A two-dimensional electron and a repulsive charge in a magnetic field and a parabolic dot: moment bounds

In effective atomic units H = ½(p + A)² + (9/32)r² + 1/r in the continuum plane, with A_φ = r and no spin. Enclose E, the lowest level that goes as e^(imφ) with m = −1.

Bounds are rounded outwards (lower ones down, upper ones up). Gaps and percentages come from the printed numbers.

The radial potential is 0.5/r² + 1/r − 1 + 0.78125r². Without the charge, the lowest radial function is g = r exp(−0.625r²), at 1.5. Write E = 1.5 − b. Then b < 0, and g as a trial gives b ≥ −0.991 > −1.25.

The true radial function ψ is positive, so μⱼ = ∫rʲgψ dr are moments of a positive measure. Testing the equation against rʲg gives (b + 1.25j)μⱼ₊₁ = −μⱼ + ½j(j + 2)μⱼ₋₁. From μ₀ = 1,
  μ₁ = −1/b
  μ₂ = (−μ₁ + (3/2)μ₀)/(b + 1.25) = (4 + 6b)/[b(5 + 4b)]
  μ₃ = (−μ₂ + 4μ₁)/(b + 2.5) = (−48 − 44b)/[b(5 + 4b)(5 + 2b)]
  μ₄ = (−μ₃ + (15/2)μ₂)/(b + 3.75) = (792 + 1316b + 360b²)/[b(5 + 4b)(5 + 2b)(15 + 4b)]
  μ₅ = (−μ₄ + 12μ₃)/(b + 5) = (−9432 − 11540b − 2472b²)/[b(5 + 4b)(5 + 2b)(15 + 4b)(5 + b)]
  μ₆ = (−μ₅ + (35/2)μ₄)/(b + 6.25) = (314928 + 562200b + 228008b² + 25200b³)/[b(5 + 4b)(5 + 2b)(15 + 4b)(5 + b)(25 + 4b)]

So every Hankel determinant of the moments is positive. Each is cleared of positive factors here, and solved within the interval left so far.
  μ₀μ₂ − μ₁²: −5 + 6b² > 0, so b ≤ −0.91287.
  μ₁μ₃ − μ₂²: 40 + 35b − 25b² − 18b³ > 0, so b ≥ −0.93885.
  3×3, from μ₀ to μ₄: −5250 + 7625b + 35500b² + 14100b³ − 24240b⁴ − 19184b⁵ − 3456b⁶ > 0, so b ≤ −0.93125.
  3×3, from μ₁ to μ₅: 762750 + 2287875b + 2015275b² − 494125b³ − 1931520b⁴ − 1233396b⁵ − 318760b⁶ − 29376b⁷ > 0, so b ≥ −0.93203.
  4×4, from μ₀ to μ₆: 25368187500 + 109436062500b + 135337621875b² − 59312425000b³ − 283353020000b⁴ − 223083696000b⁵ + 12728658000b⁶ + 128900243200b⁷ + 93583401600b⁸ + 33891655680b⁹ + 6871425792b¹⁰ + 741974016b¹¹ + 33177600b¹² > 0, so b ≤ −0.93175.

To illustrate, take b a little off the final result. At b = −0.94, μ₁ to μ₃ are 1.06383, 1.40700 and 1.82585, and the matrix from μ₁ has pivots 1.06 and −0.035. At b = −0.92, μ₁ to μ₄ are 1.08696, 1.25165, 1.95961 and 2.62464, and the matrix from μ₀ has pivots 1.00, 0.0702 and −4.1. So both are excluded.

Exact root isolation continues this, with abs(b) taken at the last upper bound:
last moment | degree in b | b ≥ | b ≤ | gap/abs(b) | seconds
μ₂ | 2 | −0.991 | −0.912 | 0.085 | <0.001
μ₃ | 3 | −0.939 | −0.912 | 0.029 | 0.001
μ₄ | 6 | −0.9389 | −0.9312 | 0.0083 | 0.002
μ₅ | 7 | −0.93203 | −0.93125 | 8.4e-4 | 0.003
μ₆ | 12 | −0.93203 | −0.93175 | 3.0e-4 | 0.007
μ₇ | 14 | −0.931792 | −0.931754 | 4.1e-5 | 0.009
μ₈ | 20 | −0.931792 | −0.931778 | 1.5e-5 | 0.02
μ₉ | 22 | −0.9317802 | −0.9317780 | 2.4e-6 | 0.02
μ₁₀ | 30 | −0.93178012 | −0.93177939 | 7.8e-7 | 0.04
So 2.43177939 ≤ E ≤ 2.43178012. First-order theory gives b ≈ −√1.25·Γ(3/2)/Γ(2) ≈ −0.9908, which overstates the repulsion by 6.3%.